Seven quantum particles joined as a network of 15 bonds: bounds from springs

Seven distinguishable particles of mass 1, except that number 2 has mass 10, move in the three-dimensional continuum at zero total momentum. They are bonded along 12, 14, 15, 16, 17, 24, 25, 27, 34, 35, 36, 45, 47, 57, 67, and H = Σpᵢ²/2mᵢ + Σ_bonds v(r), with ħ = 1. Bound the ground-state energy E for v = √r and v = r⁴.

Bounds are rounded outwards (lower ones down, upper ones up), and the constants in their formulas in the safe direction. Percentages come from the printed numbers.

If the kinetic energy is at least Σap², with each p conjugate to its bond, then E is at least the sum of the lowest levels e(a) of ap² + v. The naive split divides each particle's 1/2m equally among its bonds. Any springs kr²/2 on the bonds give a split that wastes nothing: if their ground state has ⟨r²⟩ = (3/2)D on a bond, then a = kD²/2 and p = Σₗ⟨rₗ·r⟩pₗ/⟨r²⟩ (optimized Hall–Post). In the tables D, a and e are rounded down in turn, and sums count each bond of a row. For k = 1 the normal modes' z = ω² solve (z − 6)²(5z² − 22z + 16)(z² − 10z + 22) = 0, and are 0.919, 3.27, 3.48, 6, 6, 6.73, so Σω = ΣD ≈ 12.13.
bonds | naive a | D | a
12, 24, 25, 27 | 1/10 + 1/80 = 9/80 | 0.59159 | 0.17498
14, 15, 47, 57 | 1/10 + 1/10 = 1/5 | 0.82911 | 0.34371
16, 34, 35, 67 | 1/10 + 1/6 = 4/15 | 0.94364 | 0.44522
17, 45 | 1/10 + 1/10 = 1/5 | 0.81649 | 0.33332
36 | 1/6 + 1/6 = 1/3 | 1.03544 | 0.53606

For v = √r, scaling gives e(a) ≥ 1.83339 a^(1/5). The best springs obey k ∝ 1/D^(3/4), solved by iteration (0.06 s) and rounded.
bond | naive e | e at k = 1 | tuned k | D | a | e
12 (×4) | 1.184 | 1.2937 | 1 | 0.63577 | 0.20210 | 1.3315
14 (×4) | 1.328 | 1.4807 | 0.75 | 0.94023 | 0.33151 | 1.4701
16 (×4) | 1.407 | 1.5594 | 0.64 | 1.15413 | 0.42624 | 1.5459
17 (×2) | 1.328 | 1.4717 | 0.75 | 0.92847 | 0.32327 | 1.4627
36 | 1.471 | 1.6184 | 0.58 | 1.32068 | 0.50581 | 1.5997
Summing over bonds gives E ≥ 19.803 (naive), 21.8970 (k = 1) and 21.9151 (tuned k). Parabolas α + 0.348 kr²/2 that touch v lie above it, so envelope theory gives Σα + (3/2)Σω ≤ 13.918 + 15.716 × √0.348, and E ≤ 23.190. A Gaussian with variances sD has ⟨H⟩ ≤ 3.9290/s + 18.119 s^(1/4), so E ≤ 22.014 at s = 0.892. Write it as exp(−ρ²/4s). Any function of this hyperradius ρ sees at most −0.87312∇² + 8.8896 √ρ in 18 dimensions, the operator that reproduces those terms, so E ≤ 21.994.
Thus 21.9151 ≤ E ≤ 21.994. Relative to the best upper bound, the three splits fall short by 10%, 0.44% and 0.36%, and the envelope misses by 5.4%. Tuning the springs closes 19% of the gap left at k = 1.

For v = r⁴, scaling gives e(a) ≥ 3.79967 a^(2/3). The best springs obey k ∝ D, solved by iteration (0.06 s) and rounded.
bond | naive e | e at k = 1 | tuned k | D | a | e
12 (×4) | 0.885 | 1.1886 | 0.65 | 0.68623 | 0.15304 | 1.0871
14 (×4) | 1.299 | 1.8644 | 0.86 | 0.90813 | 0.35462 | 1.9036
16 (×4) | 1.574 | 2.2154 | 0.94 | 0.98774 | 0.45854 | 2.2594
17 (×2) | 1.299 | 1.8266 | 0.85 | 0.89353 | 0.33931 | 1.8484
36 | 1.826 | 2.5073 | 1 | 1.05384 | 0.55528 | 2.5669
Summing over bonds gives E ≥ 19.456 (naive), 27.2341 (k = 1) and 27.2641 (tuned k). Parabolas α + 3.42 kr²/2 that touch v lie below it, so envelope theory gives Σα + (3/2)Σω ≥ −7.770 + 16.792 × √3.42, and E ≥ 23.283. A Gaussian with variances sD has ⟨H⟩ ≤ 4.1982/s + 176.89 s², so E ≤ 27.609 at s = 0.228. Functions of its hyperradius see at most −0.93294∇² + 0.49137 ρ⁴ in 18 dimensions, so E ≤ 27.518.
Thus 27.2641 ≤ E ≤ 27.518. Relative to the best upper bound, the three splits fall short by 29%, 1.0% and 0.92%, and the envelope misses by 15%. Tuning the springs closes 11% of the gap left at k = 1.